Ising asymmetric ladder, with J₁, J₂, J₃, J₄, J₅ and h

Each cell of an infinite asymmetric ladder has spins a and b, each ±1. A prime marks a spin of the previous cell, and a double prime one of the cell before that. The energy is the sum over cells of w = J₁ab + J₂aa′ + J₃bb′ + J₄aba′b′ + J₅aa″ − h(a + b). Bound the least energy per cell, E₀, over all sequences, for (J₁, J₂, J₃, J₄, J₅, h) = (5, −1, 2, 3, 3, 6), (4, 5, 4, −8, 7, 9) and (−1, 1, 2, 1, 1, 2).

Write a cell (a, b) as U = ++, X = +−, Y = −+ or D = −−. A sequence is a walk v → v′ on 16 states, the last two cells, and w(x) is the cost of appending x. For any function u, u(v′) − u(v) telescopes, so E₀ ≥ min [w + u(v′) − u(v)] over all steps. Any cycle's mean cost is an upper bound, and the best u reaches the minimum mean cycle.

For (5, −1, 2, 3, 3, 6), no step is cheaper than appending U to YX, so E₀ ≥ 5 − 1 − 2 − 3 − 3 − 12 = −16. Let fₖ(v) = min [w + fₖ₋₁(v′)], with f₀ = 0, be the least cost of k steps from v.

v | w(U) | w(X) | w(Y) | w(D) | f₁ | f₂ | f₃ | f₄
UU | 0 | −8 | −8 | 16 | −8 | −18 | −26 | −36
UX | −10 | 2 | −6 | 14 | −10 | −18 | −28 | −36
UY | −4 | 0 | −4 | 8 | −4 | −18 | −28 | −38
UD | −2 | −2 | −14 | 18 | −14 | −24 | −38 | −48
XU | 0 | −8 | −8 | 16 | −8 | −18 | −26 | −36
XX | −10 | 2 | −6 | 14 | −10 | −18 | −28 | −36
XY | −4 | 0 | −4 | 8 | −4 | −18 | −28 | −38
XD | −2 | −2 | −14 | 18 | −14 | −24 | −38 | −48
YU | −6 | −14 | −2 | 22 | −14 | −24 | −32 | −42
YX | −16 | −4 | 0 | 20 | −16 | −24 | −34 | −42
YY | −10 | −6 | 2 | 14 | −10 | −24 | −34 | −42
YD | −8 | −8 | −8 | 24 | −8 | −24 | −32 | −42
DU | −6 | −14 | −2 | 22 | −14 | −24 | −32 | −42
DX | −16 | −4 | 0 | 20 | −16 | −24 | −34 | −42
DY | −10 | −6 | 2 | 14 | −10 | −24 | −34 | −42
DD | −8 | −8 | −8 | 24 | −8 | −24 | −32 | −42

Cutting the walk into free pieces of k steps gives E₀ ≥ min fₖ/k = −16, −12, −38/3, −12. Karp's algorithm finds the cycle (UXUYY), which gives E₀ ≤ −46/5, leaving gaps of 20%, 8.4%, 10%, 8.4%. Gaps are relative to the full range of the energy per cell, from the minimum to the maximum mean cycle, 166/5. Take u = min [fₖ + (46/5)k] over k = 0 to 4. Then no excess Δ = w + u(v′) − u(v) + 46/5 is negative:

v | u | Δ(U) | Δ(X) | Δ(Y) | Δ(D)
UU | 0 | 46/5 | 2/5 | 0 | 14
UX | −4/5 | 0 | 56/5 | 14/5 | 64/5
UY | −6/5 | 4/5 | 18/5 | 0 | 64/5
UD | −56/5 | 64/5 | 58/5 | 0 | 164/5
XU | 0 | 46/5 | 2/5 | 0 | 14
XX | −4/5 | 0 | 56/5 | 14/5 | 64/5
XY | −6/5 | 4/5 | 18/5 | 0 | 64/5
XD | −56/5 | 64/5 | 58/5 | 0 | 164/5
YU | −28/5 | 44/5 | 0 | 58/5 | 128/5
YX | −34/5 | 0 | 56/5 | 74/5 | 124/5
YY | −32/5 | 0 | 14/5 | 56/5 | 24
YD | −28/5 | 6/5 | 0 | 2/5 | 166/5
DU | −28/5 | 44/5 | 0 | 58/5 | 128/5
DX | −34/5 | 0 | 56/5 | 74/5 | 124/5
DY | −32/5 | 0 | 14/5 | 56/5 | 24
DD | −28/5 | 6/5 | 0 | 2/5 | 166/5

Δ vanishes along YY → YU → UX → XU → UY → YY, which repeats (UXUYY), so E₀ = (J₂ + J₃ − J₁ − 3J₄ − 3J₅ − 4h)/5 = −46/5. No other cycle ties. A cheapest fault, …(UXUYY) UXUXUYY (UXUYY)…, pays 2/5 on XU → UX. Now vary J₂ alone. As E₀ is concave, certificates at the crossings and limits (not shown) prove the whole table.

a ground state | E₀ | range
(UX) | J₂ − 8 | J₂ ≤ −5/4
(UXUYY) | (J₂ − 45)/5 | −5/4 ≤ J₂ ≤ 0
(UXUY) | −9 | 0 ≤ J₂ ≤ 2
(UXY) | (−25 − J₂)/3 | 2 ≤ J₂ ≤ 13/2
(UY) | −4 − J₂ | J₂ ≥ 13/2

For (4, 5, 4, −8, 7, 9), no step is cheaper than appending U to YD, so E₀ ≥ 4 − 5 − 4 − 8 − 7 − 18 = −38.

v | w(U) | w(X) | w(Y) | w(D) | f₁ | f₂ | f₃ | f₄
UU | −6 | 12 | −4 | −2 | −6 | −26 | −46 | −56
UX | 2 | 4 | −28 | 22 | −28 | −42 | −66 | −80
UY | 0 | −14 | −10 | 24 | −14 | −38 | −52 | −76
UD | −24 | 10 | −2 | 16 | −24 | −44 | −54 | −70
XU | −6 | 12 | −4 | −2 | −6 | −26 | −46 | −56
XX | 2 | 4 | −28 | 22 | −28 | −42 | −66 | −80
XY | 0 | −14 | −10 | 24 | −14 | −38 | −52 | −76
XD | −24 | 10 | −2 | 16 | −24 | −44 | −54 | −70
YU | −20 | −2 | 10 | 12 | −20 | −30 | −46 | −68
YX | −12 | −10 | −14 | 36 | −14 | −38 | −52 | −76
YY | −14 | −28 | 4 | 38 | −28 | −42 | −66 | −80
YD | −38 | −4 | 12 | 30 | −38 | −58 | −68 | −84
DU | −20 | −2 | 10 | 12 | −20 | −30 | −46 | −68
DX | −12 | −10 | −14 | 36 | −14 | −38 | −52 | −76
DY | −14 | −28 | 4 | 38 | −28 | −42 | −66 | −80
DD | −38 | −4 | 12 | 30 | −38 | −58 | −68 | −84

So E₀ ≥ min fₖ/k = −38, −29, −68/3, −21. Karp's algorithm finds the cycle (XXYY), which gives E₀ ≤ −19, leaving gaps of 39%, 20%, 7.5%, 4.1%. Gaps are relative to the full range, 49. Take u = min [fₖ + 19k] over k = 0 to 4. Then no excess Δ = w + u(v′) − u(v) + 19 is negative:

v | u | Δ(U) | Δ(X) | Δ(Y) | Δ(D)
UU | 0 | 13 | 22 | 15 | 11
UX | −9 | 30 | 23 | 0 | 44
UY | 0 | 18 | 5 | 0 | 23
UD | −6 | 0 | 35 | 14 | 21
XU | 0 | 13 | 22 | 15 | 11
XX | −9 | 30 | 23 | 0 | 44
XY | 0 | 18 | 5 | 0 | 23
XD | −6 | 0 | 35 | 14 | 21
YU | −1 | 0 | 9 | 30 | 26
YX | 0 | 7 | 0 | 5 | 49
YY | −9 | 13 | 0 | 23 | 46
YD | −20 | 0 | 35 | 42 | 49
DU | −1 | 0 | 9 | 30 | 26
DX | 0 | 7 | 0 | 5 | 49
DY | −9 | 13 | 0 | 23 | 46
DD | −20 | 0 | 35 | 42 | 49

Δ vanishes along YY → YX → XX → XY → YY, which repeats (XXYY), so E₀ = J₄ − J₁ − J₅ = −19. No other cycle ties. A cheapest fault, …(XXYY) XYY (XXYY)…, pays 5 on YX → XY. Now vary J₄ alone.

a ground state | E₀ | range
(XXYY) | J₄ − 11 | J₄ ≤ −5/2
(UXYY) | −27/2 | −5/2 ≤ J₄ ≤ 5/2
(UXY) | (−38 − J₄)/3 | 5/2 ≤ J₄ ≤ 11/2
(UXUY) | −9 − J₄ | J₄ ≥ 11/2

For (−1, 1, 2, 1, 1, 2), no step is cheaper than appending U to YX, so E₀ ≥ −1 + 1 − 2 − 1 − 1 − 4 = −8.

v | w(U) | w(X) | w(Y) | w(D) | f₁ | f₂ | f₃ | f₄
UU | 0 | 0 | 0 | 0 | 0 | −6 | −8 | −14
UX | −6 | 6 | −2 | 2 | −6 | −6 | −12 | −14
UY | −4 | 0 | 4 | 0 | −4 | −8 | −12 | −16
UD | −6 | 2 | −2 | 6 | −6 | −8 | −14 | −16
XU | 0 | 0 | 0 | 0 | 0 | −6 | −8 | −14
XX | −6 | 6 | −2 | 2 | −6 | −6 | −12 | −14
XY | −4 | 0 | 4 | 0 | −4 | −8 | −12 | −16
XD | −6 | 2 | −2 | 6 | −6 | −8 | −14 | −16
YU | −2 | −2 | 2 | 2 | −2 | −8 | −8 | −14
YX | −8 | 4 | 0 | 4 | −8 | −8 | −14 | −16
YY | −6 | −2 | 6 | 2 | −6 | −10 | −14 | −16
YD | −8 | 0 | 0 | 8 | −8 | −10 | −16 | −16
DU | −2 | −2 | 2 | 2 | −2 | −8 | −8 | −14
DX | −8 | 4 | 0 | 4 | −8 | −8 | −14 | −16
DY | −6 | −2 | 6 | 2 | −6 | −10 | −14 | −16
DD | −8 | 0 | 0 | 8 | −8 | −10 | −16 | −16

So E₀ ≥ min fₖ/k = −8, −5, −16/3, −4. Karp's algorithm finds the cycle (UXUD), which gives E₀ ≤ −7/2, leaving gaps of 39%, 13%, 16%, 4.3%. Gaps are relative to the full range, 23/2. Take u = min [fₖ + (7/2)k] over k = 0 to 4. Then no excess Δ = w + u(v′) − u(v) + 7/2 is negative:

v | u | Δ(U) | Δ(X) | Δ(Y) | Δ(D)
UU | 0 | 7/2 | 1 | 3/2 | 0
UX | −5/2 | 0 | 19/2 | 2 | 9/2
UY | −2 | 1/2 | 1 | 6 | 0
UD | −7/2 | 0 | 9/2 | 3/2 | 15/2
XU | 0 | 7/2 | 1 | 3/2 | 0
XX | −5/2 | 0 | 19/2 | 2 | 9/2
XY | −2 | 1/2 | 1 | 6 | 0
XD | −7/2 | 0 | 9/2 | 3/2 | 15/2
YU | −1 | 5/2 | 0 | 9/2 | 3
YX | −9/2 | 0 | 19/2 | 6 | 17/2
YY | −7/2 | 0 | 1/2 | 19/2 | 7/2
YD | −11/2 | 0 | 9/2 | 11/2 | 23/2
DU | −1 | 5/2 | 0 | 9/2 | 3
DX | −9/2 | 0 | 19/2 | 6 | 17/2
DY | −7/2 | 0 | 1/2 | 19/2 | 7/2
DD | −11/2 | 0 | 9/2 | 11/2 | 23/2

Δ vanishes along UD → DU → UX → XU → UD, which repeats (UXUD), so E₀ = (J₁ − 2J₃ − h)/2 = −7/2. No other cycle ties. A cheapest fault, …(UXUD) UXUXUD (UXUD)…, pays 1 on XU → UX. Now vary h ≥ 0 alone.

a ground state | E₀ | range
(UXYD) | −3 | 0 ≤ h ≤ 1
(UXUD) | (−5 − h)/2 | 1 ≤ h ≤ 3
(UX) | −1 − h | 3 ≤ h ≤ 5
(U) | 4 − 2h | h ≥ 5